Is there a gap in a qubit chain with the move 010 ↔ 100?

Each site of an infinite chain has the states |0⟩, |1⟩, and H = Σhᵢ, where hᵢ acts on 3 consecutive sites as P₁ + (1/2)P₂, with orthogonal projectors on
P₁: 2|010⟩ − |100⟩
P₂: the span of |001⟩, |011⟩, |110⟩
Bound Δ, the infimum of the positive spectrum over all finite defects and domain walls between zero-energy states.

All bounds are rounded outwards (lower ones down, upper ones up). The percentage width comes from the printed bounds, as does the percentage after “at least”, which is rounded down.

The moves conserve the count N(1). Up to period 3, the repeating patterns on which no term acts are 0 and 1.

Upper bounds. H maps a finite defect in such patterns only to other shapes and positions of it, and any positive level among these is at least Δ (z is the Bloch phase per step, tried at ±1). A search of hundreds of defects for low levels gave these examples:
- …111 00 111… and …111 010 111… form a closed class, which stays in place. On it 10H = [[17,−4], [−4,18]]. Here the lowest level is (35 − √65)/20 ≤ 1.347.
- …000 111… cannot move. On it H = 1.
- …000 1 000… only hops, in steps of 1. On it 10H = 15 − 4z − 4z⁻¹. At z = 1 this is 7/10.
- …111 000… reaches more than 1000 shapes. Keeping 3, 10, 40, 200, 1000 of them, always adding the narrowest neighbour (widths up to 3, 5, 7, 10, 12), and minimizing ⟨H²⟩/⟨H⟩, which ignores zero modes, gives Δ ≤ 0.5247, 0.51705, 0.516910, 0.516909, 0.516909.

On 4 sites, h₁+h₂ splits the strings on which it acts into connected classes:
0001 (and 4 more with this spectrum): 1/2
0010 0100 1000: [[13,−4,0], [−4,10,−4], [0,−4,2]]/10, characteristic polynomial 50x³ − 125x² + 72x − 1, eigenvalues 0.0142, 0.869, 1.62
0011 (and 1 more with this spectrum): 1
0101 1001 (and 1 more with this spectrum): [[8,−4], [−4,7]]/10, characteristic polynomial 10x² − 15x + 4, eigenvalues (15 − √65)/20, (15 + √65)/20

On 5 sites, h₁+h₂+h₃ has these classes:
00001 (and 4 more with this spectrum): 1/2
00010 00100 01000 10000: [[13,−4,0,0], [−4,15,−4,0], [0,−4,10,−4], [0,0,−4,2]]/10, characteristic polynomial 100x⁴ − 400x³ + 503x² − 202x + 3, eigenvalues 0.0154, 0.813, 1.23, 1.94
00011 (and 5 more with this spectrum): 1
00101 01001 10001: [[13,−4,0], [−4,15,−4], [0,−4,7]]/10, eigenvalues 1/2, 11/10, 19/10
00110: 3/2
01010 01100 10010 10100 11000: [[16,−4,−4,0,0], [−4,12,0,0,0], [−4,0,15,−4,0], [0,0,−4,10,−4], [0,0,0,−4,7]]/10, characteristic polynomial 2500x⁵ − 15000x⁴ + 33725x³ − 35175x² + 16746x − 2812, eigenvalues 0.363, 0.845, 1.10, 1.57, …
01011 10011: [[13,−4], [−4,12]]/10, characteristic polynomial 10x² − 25x + 14, eigenvalues (25 − √65)/20, (25 + √65)/20
10101 11001: [[4,−2], [−2,6]]/5, characteristic polynomial 5x² − 10x + 4, eigenvalues (5 − √5)/5, (5 + √5)/5
11010 11100: [[13,−4], [−4,7]]/10, eigenvalues 1/2, 3/2

A short certificate, checked exactly, is M = 0.2{h₁,h₂} + 0.8{h₂,h₃} + {h₁,h₃} + ΣᵢΣ_P aᵢ(P) g(P) Pᵢ ≥ 0, where h = Σg(P) P:
projector | g | a₁, a₂, a₃ | g − Σa
P₁ | 1 | 0.1, 0.5, −0.03 | 0.43
P₂ | 1/2 | 0.05, 0.01, 0.01 | 0.43
The anticommutators have total weight 1 at each distance up to 2, as in H², and farther terms commute and have products ≥ 0. So the translates of M add up to at most H² − 0.43H, and Δ ≥ 0.43.

Lower bounds. Let εₘ be the least nonzero level of m consecutive terms with open ends. Terms more than 2 apart commute, so their products are ≥ 0, and ‖h‖ ≤ 1. Squaring the block and adding its translates, as Knabe did, then gives Δ ≥ (mεₘ − 2²)/(m − 2), which no length below makes positive. More flexibly, a semidefinite program makes Σᵢⱼhᵢhⱼ/(m − |i − j|) − γΣhᵢ/m + Y⊗1 − 1⊗Y ≥ 0 on the block, where Y acts on the excited states of m − 1 terms, within each class of strings that they connect. Over all translates Y cancels and only distant products are missing, so H² ≥ γH and Δ ≥ γ.
m | largest matrix | εₘ ≥ | in the class of | unknowns in Y | γ | seconds
3 | 5 | 0.0154 | 00010 | 19 | 0.491 | 0.1
4 | 9 | 0.0155 | 000010 | 52 | 0.5138 | 0.2
5 | 14 | 0.0155 | 0000010 | 143 | 0.51673 | 0.4
6 | 28 | 0.0155 | 00000010 | 423 | 0.516890 | 0.8
7 | 48 | 0.0155 | 000000010 | – | not run | 0.2
8 | 90 | 0.0155 | 0000000010 | – | not run | 0.3
9 | 165 | 0.0155 | 00000000010 | – | not run | 0.6

What mattered at m = 6. Each version of that inequality is limited by a worst block state (uncertified), whose products at distance 0, 1, … add up to about the best γ, in units of its energy. With Y = 0 it has 51, 46, 3, <1, ≈0, ≈0% of its energy on successive terms, whereas Y forces equal shares.
version | % of its energy in the leading parts of h | products by distance | γ
Y = 0 | P₁: 52, P₂: 48 | 0.762, −0.983, 0.114, ≈0, ≈0, ≈0 | none
no products beyond distance 2 | P₂: 97, P₁: 3 | 0.515, −0.003, −0.017 | 0.495
full | P₂: 98, P₁: 2 | 0.510, 0.006, −0.016, 0.015, 0.002, 0.0001 | 0.516890

So 0.516890 ≤ Δ ≤ 0.516909, a width of 0.0037% of the upper bound. The level ε₉ ≤ 0.0156, with 54, 42, 4, <1, ≈0, ≈0, ≈0, ≈0, ≈0% of its energy on successive terms, lies at least 96% below Δ: the ends put it inside the bulk gap.